Inner projections for two electrons on a 3-sphere

Two electrons on the surface of a 3-sphere in ℝ⁴ have H = −½(∇₁² + ∇₂²) + V, with V = 1/r along the chord r, for unit radius. For a radius of 1 bohr the energy is E hartree. E is the lowest level of symmetry ³Dᵉ, whose states are functions of r times x₁y₁ − x₂y₂.

Bounds are rounded outwards (lower ones down, upper ones up). Gaps come from the printed numbers.

Write the state as f(r) times the free state with orbital momenta 0 and 2. On f, H = 4 + K + V, and means ⟨…⟩ have the weight r⁴(4 − r²)^(3/2) on [0, 2]. Here Krᵏ = ¼k(k + 8) rᵏ − k(k + 3) rᵏ⁻², so Kr = −4/r + (9/4)r and Kr² = −10 + 5r². Its levels are 0, 5, 12, … ⟨Krᵏ⟩ = 0 and ⟨r⟩ = μ = (4096/945)/π ≈ 1.379680 give ⟨r⁻¹⟩ = (9/16)μ, ⟨r²⟩ = 2, ⟨r³⟩ = (24/11)μ, ⟨r⁴⟩ = 14/3 and ⟨r⁵⟩ = (768/143)μ.

Schwarz's inequality gives V ≥ |g⟩⟨g|/⟨g²/V⟩ for any g. Choosing g = (K − ε)f makes this weaker repulsion solvable: it lifts as many of K's levels above ε as the quadratic form G = ⟨fg⟩ + ⟨g²/V⟩ has negative directions. Try f = 1 + (1/4)r, with Kf = −1/r + (9/16)r and 1/V = r:
⟨f²⟩ = ⟨1 + (1/2)r + (1/16)r²⟩ = 1 + (1/2)μ + 1/8 = 9/8 + (1/2)μ
⟨f Kf⟩ = ⟨−1/r − 1/4 + (9/16)r + (9/64)r²⟩ = −(9/16)μ − 1/4 + (9/16)μ + 9/32 = 1/32
⟨rf²⟩ = ⟨r + (1/2)r² + (1/16)r³⟩ = μ + 1 + (3/22)μ = 1 + (25/22)μ
⟨rf Kf⟩ = ⟨−1 − (1/4)r + (9/16)r² + (9/64)r³⟩ = −1 − (1/4)μ + 9/8 + (27/88)μ = 1/8 + (5/88)μ
⟨r(Kf)²⟩ = ⟨1/r − (9/8)r + (81/256)r³⟩ = (9/16)μ − (9/8)μ + (243/352)μ = (45/352)μ.
So G ≈ 0.20763 − 2.2216ε + 2.5678ε², negative from 0.107 to 0.759. Hence E − 4 ≥ 0.758. This f has the exact cusp, so (K + V)f = 1/4 + (9/16)r, with mean 0.76786 and variance 0.00732. Temple's bound with the free level 5 is 0.766.

At ε = 0.766, one level must be lifted:
f = 1 + 0.22r − 0.02r²
g = −0.88/r − 0.566 + 0.32648r − 0.08468r²
⟨fg⟩ ≈ ⟨−0.88/r − 0.7596 + 0.21956r − 0.0015344r² − 0.025159r³ + 0.0016936r⁴⟩ ≈ −1.21052
⟨g²/V⟩ ≈ ⟨0.7744/r + 0.99616 − 0.25425r − 0.22054r² + 0.20245r³ − 0.055293r⁴ + 0.0071707r⁵⟩ ≈ 1.20980.
G ≈ −0.00072 < 0, so E − 4 ≥ 0.766. Bazley's projection on 1, 2, 4, 8 and 16 of K's eigenfunctions gives 0.724, 0.7578, 0.7651, 0.76632 and 0.766452.

Building f from the first n of 1, r, r², …, with Rayleigh–Ritz in the same, encloses E − 4. Gaps are relative to V's shift of this level, about 0.766.
n | lower | upper | gap | time
2 | 0.76590 | 0.76652 | 0.081% | 9 ms
3 | 0.766450 | 0.766466 | 0.0021% | 10 ms
4 | 0.76646424 | 0.76646467 | 5.6×10⁻⁵% | 10 ms
6 | 0.76646465320 | 0.76646465369 | 6.4×10⁻⁸% | 30 ms
So 4.76646465320 ≤ E ≤ 4.76646465369.